Temple's inequality for a sextic potential on the line

(a) A particle on the line has H = −d²/dx² + V with V = 2x⁶ − x⁴/4 + x²/4 (ħ²/2m = 1). E₀ is its lowest energy. Enclose E₀ from the mean and variance of H in simple states, with a proved bound on the next level.
(b) As in (a), with V = 2x⁶ − x⁴/4 + 2x².
(c) As in (a), with V = 2x⁶ − x⁴/4 + 9x².

Bounds are rounded outwards (lower ones down, upper ones up), and energy variances are rounded up. Gaps and percentages come from the rounded numbers as printed.

(a) The ground state has no node, so work among even states. By symmetry all formulas are written for x > 0.

Let E₁ be the next level in this sector. The harmonic potential V₀ = 4x² has levels eₙ = 2(4n + 1). Since
  V − V₀ + 13/6 = 2x⁶ − x⁴/4 − 15x²/4 + 13/6 = (x² − 5/6)²(2x² + 37/12) + 11/432 ≥ 0
min–max gives E₁ ≥ 10 − 13/6 = 47/6.

If E₁ ≥ ρ, then (H − E₀)(H − ρ) ≥ 0, so a state of mean energy η < ρ and variance σ² gives Temple's bounds η − σ²/(ρ − η) ≤ E₀ ≤ η. Take ρ = 47/6.

For ψ = φ = e^(−5x²/4), (H − 5/2)ψ = (2x⁶ − x⁴/4 − 6x²)φ. Averaging over the normalized φ², ⟨xⁿ⁺²⟩/⟨xⁿ⟩ = (n + 1)/5, so ⟨x²⟩ = 1/5, ⟨x⁴⟩ = 3/25, ⟨x⁶⟩ = 3/25, ⟨x⁸⟩ = 21/125, ⟨x¹⁰⟩ = 189/625 and ⟨x¹²⟩ = 2079/3125. Then
  (ψ, (H − 5/2)ψ) = ⟨2x⁶ − x⁴/4 − 6x²⟩ = 6/25 − 3/100 − 6/5 = −99/100
  ‖(H − 5/2)ψ‖² = ⟨4x¹² − x¹⁰ − 383x⁸/16 + 3x⁶ + 36x⁴⟩ = 8316/3125 − 189/625 − 8043/2000 + 9/25 + 108/25 = 150861/50000
so η = 5/2 − 99/100 = 151/100 and σ² = 150861/50000 − (99/100)² = 6366/3125. Thus E₀ ≥ 151/100 − (6366/3125)/(47/6 − 151/100) > 1.18.

So 1.18 ≤ E₀ ≤ 1.51, a gap of 24% of the zero-point energy. Numerically (uncertified) E₀ ≈ 1.383. On the same scale the lower bound misses it by 15%, and the upper by 9.2%. With the numerical E₁ ≈ 10.74 for ρ, this state would give about 1.289 (uncertified).

(b) The harmonic potential V₀ = 9x² has levels eₙ = 3(4n + 1). Since
  V − V₀ + 27/5 = 2x⁶ − x⁴/4 − 7x² + 27/5 = 2x²(x² − 1)² + (15/4)(x² − 6/5)² ≥ 0
min–max gives E₁ ≥ 15 − 27/5 = 48/5.

Take ρ = 48/5.

For ψ = φ = e^(−3x²/2), (H − 3)ψ = (2x⁶ − x⁴/4 − 7x²)φ. Averaging over the normalized φ², ⟨xⁿ⁺²⟩/⟨xⁿ⟩ = (n + 1)/6, so ⟨x²⟩ = 1/6, ⟨x⁴⟩ = 1/12, ⟨x⁶⟩ = 5/72, ⟨x⁸⟩ = 35/432, ⟨x¹⁰⟩ = 35/288 and ⟨x¹²⟩ = 385/1728. Then
  (ψ, (H − 3)ψ) = ⟨2x⁶ − x⁴/4 − 7x²⟩ = 5/36 − 1/48 − 7/6 = −151/144
  ‖(H − 3)ψ‖² = ⟨4x¹² − x¹⁰ − 447x⁸/16 + 7x⁶/2 + 49x⁴⟩ = 385/432 − 35/288 − 5215/2304 + 35/144 + 49/12 = 19579/6912
so η = 3 − 151/144 = 281/144 and σ² = 19579/6912 − (151/144)² = 1123/648. Thus E₀ ≥ 281/144 − (1123/648)/(48/5 − 281/144) > 1.724.

So 1.724 ≤ E₀ ≤ 1.952, a gap of 13% of the zero-point energy. Numerically (uncertified) E₀ ≈ 1.8063. On the same scale the lower bound misses it by 4.6%, and the upper by 8.1%. With the numerical E₁ ≈ 12.07 for ρ, this state would give about 1.7801 (uncertified).

(c) The harmonic potential V₀ = 9x² has levels eₙ = 3(4n + 1). Since
  V − V₀ + 1/8 = 2x⁶ − x⁴/4 + 1/8 = (x² − 1/2)²(2x² + 1/2) + 5x⁴/4 ≥ 0
min–max gives E₁ ≥ 15 − 1/8 = 119/8.

Take ρ = 119/8.

For ψ = φ = e^(−7x²/4), (H − 7/2)ψ = (2x⁶ − x⁴/4 − 13x²/4)φ. Averaging over the normalized φ², ⟨xⁿ⁺²⟩/⟨xⁿ⟩ = (n + 1)/7, so ⟨x²⟩ = 1/7, ⟨x⁴⟩ = 3/49, ⟨x⁶⟩ = 15/343, ⟨x⁸⟩ = 15/343, ⟨x¹⁰⟩ = 135/2401 and ⟨x¹²⟩ = 1485/16807. Then
  (ψ, (H − 7/2)ψ) = ⟨2x⁶ − x⁴/4 − 13x²/4⟩ = 30/343 − 3/196 − 13/28 = −269/686
  ‖(H − 7/2)ψ‖² = ⟨4x¹² − x¹⁰ − 207x⁸/16 + 13x⁶/8 + 169x⁴/16⟩ = 5940/16807 − 135/2401 − 3105/5488 + 195/2744 + 507/784 = 60393/134456
so η = 7/2 − 269/686 = 1066/343 and σ² = 60393/134456 − (269/686)² < 0.296. Thus E₀ ≥ 1066/343 − 0.296/(119/8 − 1066/343) > 3.0827.

So 3.0827 ≤ E₀ ≤ 3.1079, a gap of 0.81% of the zero-point energy. Numerically (uncertified) E₀ ≈ 3.09400. On the same scale the lower bound misses it by 0.37%, and the upper by 0.45%. With the numerical E₁ ≈ 16.89 for ρ, this state would give about 3.08639 (uncertified).